A ring of 26 squares around 1/10 of a flux quantum

· · · · A B ·
· · C D E F G
H I J K ○ L ·
M N O P Q R ·
S T U V W X ·
· · Y Z · · ·

A flux f = 1/10 threads the hole ○, and the lettered unit squares are field-free, with Neumann walls. Bound the lowest eigenvalue λ₁ of the continuum magnetic Laplacian.

Bounds, including those on the difference between two levels, are rounded outwards (lower ones down, upper ones up). Gaps and that difference come from the printed bounds.

For an upper bound, let ψ have constant modulus, and let its phase change only across the strips from the hole to the outside: L of length 1; AE and QW of length 2; HIJK of length 4. They add like resistors, to Σ1/length = 9/4, so λ₁ ≤ (π/5)²/(26×9/4) ≤ 0.00675.

From below, split ψ into its means on the squares and a remainder, which costs at least π². That gives 1/λ₁ ≤ 1/a + 1/π², where a is the lowest level of the squares' graph Laplacian, with the phase π/5 on PQ and VW. Less 0.00242, that matrix has these Gaussian pivots:

square | neighbours | diagonal | pivot
A | B E | 1.99758 | 1.998
B | A F | 1.99758 | 1.497
C | D J | 1.99758 | 1.998
D | C E K | 2.99758 | 2.497
E | A D F | 2.99758 | 1.929
F | B E G L | 3.99758 | 2.407
G | F | 0.99758 | 0.582
H | I M | 1.99758 | 1.998
I | H J N | 2.99758 | 2.497
J | C I K O | 3.99758 | 2.962
K | D J P | 2.99758 | 1.915
L | F R | 1.99758 | 1.252
M | H N S | 2.99758 | 2.379
N | I M O T | 3.99758 | 2.885
O | J N P U | 3.99758 | 3.037
P | K O Q V | 3.99758 | 2.914
Q | P R W | 2.99758 | 2.654
R | L Q X | 2.99758 | 1.783
S | M T | 1.99758 | 1.452
T | N S U | 2.99758 | 1.529
U | O T V Y | 3.99758 | 2.524
V | P U W Z | 3.99758 | 2.909
W | Q V X | 2.99758 | 1.994
X | R W | 1.99758 | 0.583
Y | U Z | 1.99758 | 1.371
Z | V Y | 1.99758 | 0.00014

All 26 are positive, so a > 0.00242 and λ₁ ≥ 0.00241. On Crouzeix–Raviart triangles of diameter h:

h | edges | Liu's bound | linear Ritz | gap/Ritz | time
1 | 171 | 0.00265 | 0.00350 | 24% | 20 ms
1/2 | 654 | 0.00287 | 0.00322 | 11% | 40 ms
1/4 | 2556 | 0.00296 | 0.00311 | 4.8% | 60 ms
1/8 | 10104 | 0.003009 | 0.003064 | 1.8% | 0.5 s

Given Liu's bound on a higher level, Lehmann–Goerisch with quartic elements encloses two.

f | graph bound | given | λ₁ | λ₂ | strips' bound
1/12 | 0.00167 | λ₃ ≥ 0.392 | 0.002115 to 0.002116 | 0.1914 to 0.1915 | π²/2106 ≤ 0.00469
1/10 | 0.00241 | λ₃ ≥ 0.393 | 0.003036 to 0.003037 | 0.1899 to 0.1900 | 2π²/2925 ≤ 0.00675
1/6 | 0.00659 | λ₃ ≥ 0.394 | 0.008258 to 0.008260 | 0.1819 to 0.1820 | 2π²/1053 ≤ 0.0188
1/4 | 0.0141 | λ₃ ≥ 0.397 | 0.01774 to 0.01775 | 0.1681 to 0.1682 | π²/234 ≤ 0.0422
1/3 | 0.0234 | λ₃ ≥ 0.399 | 0.02912 to 0.02913 | 0.1525 to 0.1526 | 8π²/1053 ≤ 0.0750
5/12 | 0.0318 | λ₃ ≥ 0.401 | 0.03951 to 0.03952 | 0.1391 to 0.1393 | 25π²/2106 ≤ 0.118
1/2 | 0.0356 | λ₃ ≥ 0.402 | 0.04405 to 0.04406 | 0.1335 to 0.1337 | 2π²/117 ≤ 0.169

At f = 1/2 they avoid crossing by 0.0894 to 0.0897, and the lower quartic state has these probabilities, in percent and uncertified:

  ·   ·   ·   · 0.7 0.4   ·
  ·   · 4.0 2.6 0.9 0.2 0.1
6.8 6.0 4.8 3.7   ○ 0.3   ·
6.9 6.3 5.4 4.3 3.0 1.7   ·
7.0 6.5 5.8 4.9 3.6 2.7   ·
  ·   · 5.9 5.5   ·   ·   ·